Building the Kantorovich potential of four atoms on 9 sites of a square lattice

A finite lattice model has four atoms, at most one per site. The sites are A (0,0), B (1,0), C (2,0), D (3,0), E (0,1), F (1,1), G (2,1), H (1,2), J (2,2):

  A B C D
  E F G
    H J

The soft-core pair energy 200/(1 + r⁶/27) is rounded to w = 193, 154, 59, 36, 10, 7, 5 at squared distances r² = 1, 2, 4, 5, 8, 9, 10. The mean occupations are ρ = A 0.6, B 0.6, C 0.2, D 0.5, E 0.7, F 0.3, G 0.3, H 0.2, J 0.6. A plan is a mixture of configurations (lists of occupied sites) with these means, and V is the least mean repulsion of any plan. No quantum state with these occupations has less.

The pair energies are
    B   C   D   E   F   G   H   J
A 193  59   7 193 154  36  36  10
B     193  59 154 193 154  59  36
C         193  36 154 193  36  59
D               5  36 154  10  36
E                 193  59 154  36
F                     193 193 154
G                         154 193
H                             193

Given any potential u on the sites, call a configuration's repulsion minus its sum of u its net energy. If c is the lowest of the 126 net energies, averaging gives V ≥ c + Σ u_i ρ_i. Start from the potential of ρ less the one unit of charge nearest the site (its own first), rounded: u = A 259, B 352, C 265, D 78, E 288, F 446, G 340, H 243, J 148. The lowest is ACGH, with c = 514 − 259 − 265 − 340 − 243 = −593, so V ≥ −593 + 1033.4 = 440.4.

If every lowest configuration has at most k atoms in a set S, but ρ(S) > k, raising u on S by δ gains δ(ρ(S) − k), until a fuller configuration ties. Each step scans many sets for an S with a large gain. It lists the configurations that are lowest, then one that ties with them soonest and its present net energy.
1. S = BDEGJ has ρ = 2.7 but gets 1 from ACGH. ACEG has 2 there, at 576 − 259 − 265 − 288 − 340 = −576, so δ = 17. Now u = (259, 369, 265, 95, 305, 446, 357, 243, 165), c = −610, V ≥ 469.3.
2. S = ABEF has ρ = 2.2 but gets at most 2 from ACEG, ACGH. BDEF has 3 there, at 640 − 369 − 95 − 305 − 446 = −575, so δ = 35. Now u = (294, 404, 265, 95, 340, 481, 357, 243, 165), c = −680, V ≥ 476.3.
3. S = FGJ has ρ = 1.2 but gets 1 from ACEG, BDEF. ADFG has 2 there, at 580 − 294 − 95 − 481 − 357 = −647, so δ = 33. Now u = (294, 404, 265, 95, 340, 514, 390, 243, 198), c = −713, V ≥ 482.9.
4. S = AB has ρ = 1.2 but gets 1 from ACEG, ADFG, BDEF. ABGH has 2 there, at 632 − 294 − 404 − 390 − 243 = −699, so δ = 14. Now u = (308, 418, 265, 95, 340, 514, 390, 243, 198), c = −727, V ≥ 485.7.
5. S = ABCFJ has ρ = 2.3 but gets 2 from ABGH, ACEG, ADFG, BDEF. ACEJ has 3 there, at 393 − 308 − 265 − 340 − 198 = −718, so δ = 9. Now u = (317, 427, 274, 95, 340, 523, 390, 243, 207), c = −745, V ≥ 488.4.
6. S = DEGHJ has ρ = 2.3 but gets 2 from ABGH, ACEG, ACEJ, ADFG, ADFJ, BDEF. BDEJ has 3 there, at 326 − 427 − 95 − 340 − 207 = −743, so δ = 2. Now u = (317, 427, 274, 97, 342, 523, 392, 245, 209), c = −749, V ≥ 489.
7. S = EFGHJ has ρ = 2.1 but gets 2 from ABGH, ACEG, ACEJ, ADFG, ADFJ, BDEF, BDEJ. AEFG has 3 there, at 828 − 317 − 342 − 523 − 392 = −746, so δ = 3. Now u = (317, 427, 274, 97, 345, 526, 395, 248, 212), c = −755, V ≥ 489.3.

The lowest configurations can now be mixed into ρ, and such a plan attains the bound:
probability | configuration | repulsion | sum of u
0.3 | BDEJ | 59 + 154 + 36 + 5 + 36 + 36 = 326 | 1081
0.2 | ABGH | 193 + 36 + 36 + 154 + 59 + 154 = 632 | 1387
0.2 | ACEJ | 59 + 193 + 10 + 36 + 59 + 36 = 393 | 1148
0.1 | ADFJ | 7 + 154 + 10 + 36 + 36 + 154 = 397 | 1152
0.1 | AEFG | 193 + 154 + 36 + 193 + 59 + 193 = 828 | 1583
0.1 | BDEF | 59 + 154 + 193 + 5 + 36 + 193 = 640 | 1395
Hence V = 0.3·326 + 0.2·632 + 0.2·393 + 0.1·397 + 0.1·828 + 0.1·640 = 489.3, which is 209.72 below the mean field, Σ_{i<j} w_ij ρ_i ρ_j = 699.02. Relative to that 209.72, the gap was 23% initially, 6.2% after step 2, 1.7% after step 4 and 0.14% after step 6.

A state with this density exceeds V by its mean net energy above c. The next configurations are ADFH (3 above), BDFH (7 above), BDFJ (7 above), BEFG (8 above), BEGJ (8 above) and BCEJ (11 above), which ties with one other. So any state with this density, quantum or classical, whose repulsion is at most 489.6 has at least 90% of its probability on the eight lowest ones.